Temple and Lehmann bounds for a Coulomb, logarithmic and linear potential for bottomonium in the d wave

In the continuum in three dimensions, H = −0.2∇² + V(r), in GeV and GeV⁻¹, for two quarks of mass 5, with V(r) = −0.25/r + 0.4 ln r + 0.1r. Bound the lowest level E with ℓ = 2, using N-term polynomials in r times r³ e^(−1.5r) or in r² times r³ e^(−0.25r²) as reduced radial functions. Errors are relative to the kinetic energy.

Bounds are rounded outwards (lower ones down, upper ones up), and Temple's parameter ρ is rounded down. Errors and the gap come from the printed numbers.

Temple's bound, E ≥ ⟨H⟩ − σ²/(ρ − ⟨H⟩) with σ² = ⟨H²⟩ − ⟨H⟩², follows from (H − E)(H − ρ) ≥ 0. It needs a ρ above ⟨H⟩ and no higher than the rest of this sector's spectrum. Interval arithmetic shows V + 1.2/r² ≥ 1.5175 + 0.0432/sinh²(0.24r) − 1.3160448 sech²(0.24r). That Pöschl–Teller potential, a constant plus 0.2[α²s(s − 1)/sinh²(αr) − α²b(b + 1) sech²(αr)] with α = 0.24, s = 2.5 and b = 10.2, adds 0.2[−α²(b − s − 2n)²] to that constant for n nodes. It therefore has its second level at 1.5175 + 0.2[−(0.24·5.7)²] ≈ 1.1432, so take ρ = 1.14. For reference, node counting gives 0.850092093 < E < 0.850092094, with a kinetic energy near 0.379. The tables give the N-term Ritz upper bound, that state's variance and Temple bound, and Lehmann's lower bound. Brackets give errors from the middle of the node count's interval.

For u = r³ e^(−1.5r), Hu/u = 1.55/r − 0.45 + 0.1r + 0.4 ln r. ⟨1/r⟩ = 1/2 = 0.5, ⟨r⟩ = 7/3 ≈ 2.33333 and ⟨ln r⟩ ≈ 0.774172, so ⟨H⟩ ≈ 0.868002. The square is 2.4025/r² − 1.395/r + 0.5125 − 0.09r + 0.01r² + 0.16 ln²(r) + 1.24 ln(r)/r − 0.36 ln r + 0.08r ln r, so ⟨H²⟩ ≈ 0.7207500 − 0.6975000 + 0.5125000 − 0.2100000 + 0.0622222 + 0.1204620 + 0.3766533 − 0.2787019 + 0.1711788 ≈ 0.7775644 and σ² ≈ 0.024137. Temple subtracts 0.024137/0.27200 ≈ 0.08874.
With u normalized and ru added, the matrices of 1, H and H² are S ≈ [[1, 2.33333], [2.33333, 6.22222]], H ≈ [[0.868002, 1.97812], [1.97812, 5.47683]] and G ≈ [[0.777564, 1.66777], [1.66777, 4.88028]]. From the unrounded entries, Ritz's equation is λ² − 2.11696λ + 1.08123 ≈ 0. Lehmann's bound, the best Temple bound in the span, is the root below ρ of det(G − ρH − λ(H − ρS)), here λ² − 3.45988λ + 2.21257 ≈ 0.
N | Ritz | its σ² | its Temple bound | Lehmann
1 | 0.869 (5.0%) | 0.02414 | 0.779 (19%) | 0.779 (19%)
2 | 0.861 (2.9%) | 0.00935 | 0.827 (6.1%) | 0.8466 (0.92%)
3 | 0.85054 (0.12%) | 0.000612 | 0.8484 (0.45%) | 0.84909 (0.26%)
4 | 0.85044 (0.092%) | 0.000914 | 0.8472 (0.76%) | 0.84946 (0.17%)
6 | 0.8500950 (0.00077%) | 0.0000126 | 0.850051 (0.011%) | 0.850069 (0.0061%)
8 | 0.85009269 (0.00016%) | 1.92×10⁻⁶ | 0.8500860 (0.0016%) | 0.8500891 (0.00079%)
At N = 8 (0.1 s), the Ritz state's innermost 1% of probability carries 58% of σ², and its outermost 1% carries 25%. The node count's ρ = 1.154 would take Lehmann's bound to 0.8500900 (0.00055%).

For u = r³ e^(−0.25r²), Hu/u = −0.25/r + 0.7 + 0.1r − 0.05r² + 0.4 ln r. ⟨1/r⟩ = 8√2/(15√π) ≈ 0.425538, ⟨r⟩ = 3.2√2/√π ≈ 2.55323, ⟨r²⟩ = 7 and ⟨ln r⟩ ≈ 0.898152, so ⟨H⟩ ≈ 0.858199. The square is 0.0625/r² − 0.35/r + 0.44 + 0.165r − 0.06r² − 0.01r³ + 0.0025r⁴ + 0.16 ln²(r) − 0.2 ln(r)/r + 0.56 ln r + 0.08r ln r − 0.04r² ln r, so ⟨H²⟩ ≈ 0.0125000 − 0.1489385 + 0.4400000 + 0.4212830 − 0.4200000 − 0.2042584 + 0.1575000 + 0.1422826 − 0.0687641 + 0.5029651 + 0.1990769 − 0.2914825 ≈ 0.742164 and σ² ≈ 0.005658. Temple subtracts 0.005658/0.2818 ≈ 0.02008.
Adding r²u gives S ≈ [[1, 7], [7, 63]], H ≈ [[0.858199, 6.0691], [6.0691, 59.4028]] and G ≈ [[0.742164, 5.31371], [5.31371, 57.6209]]. From the unrounded entries, Ritz's equation is λ² − 2.03585λ + 1.01039 ≈ 0. Lehmann's is λ² − 2.33511λ + 1.25474 ≈ 0.
N | Ritz | its σ² | its Temple bound | Lehmann
1 | 0.8582 (2.1%) | 0.00566 | 0.838 (3.2%) | 0.838 (3.2%)
2 | 0.8574 (1.9%) | 0.00560 | 0.837 (3.5%) | 0.838 (3.2%)
3 | 0.8517 (0.42%) | 0.00222 | 0.8439 (1.6%) | 0.8467 (0.90%)
4 | 0.85106 (0.26%) | 0.00161 | 0.8454 (1.2%) | 0.8467 (0.90%)
6 | 0.85034 (0.065%) | 0.000654 | 0.8480 (0.55%) | 0.8485 (0.42%)
8 | 0.850182 (0.024%) | 0.000324 | 0.8490 (0.29%) | 0.84921 (0.23%)
At N = 8 (0.6 s), the Ritz state's innermost 1% of probability carries 61% of σ², and its outermost 1% carries 7%.

With ρ = 1.14, the tables give at best 0.8500891 ≤ E ≤ 0.85009269, a gap of 0.00095%.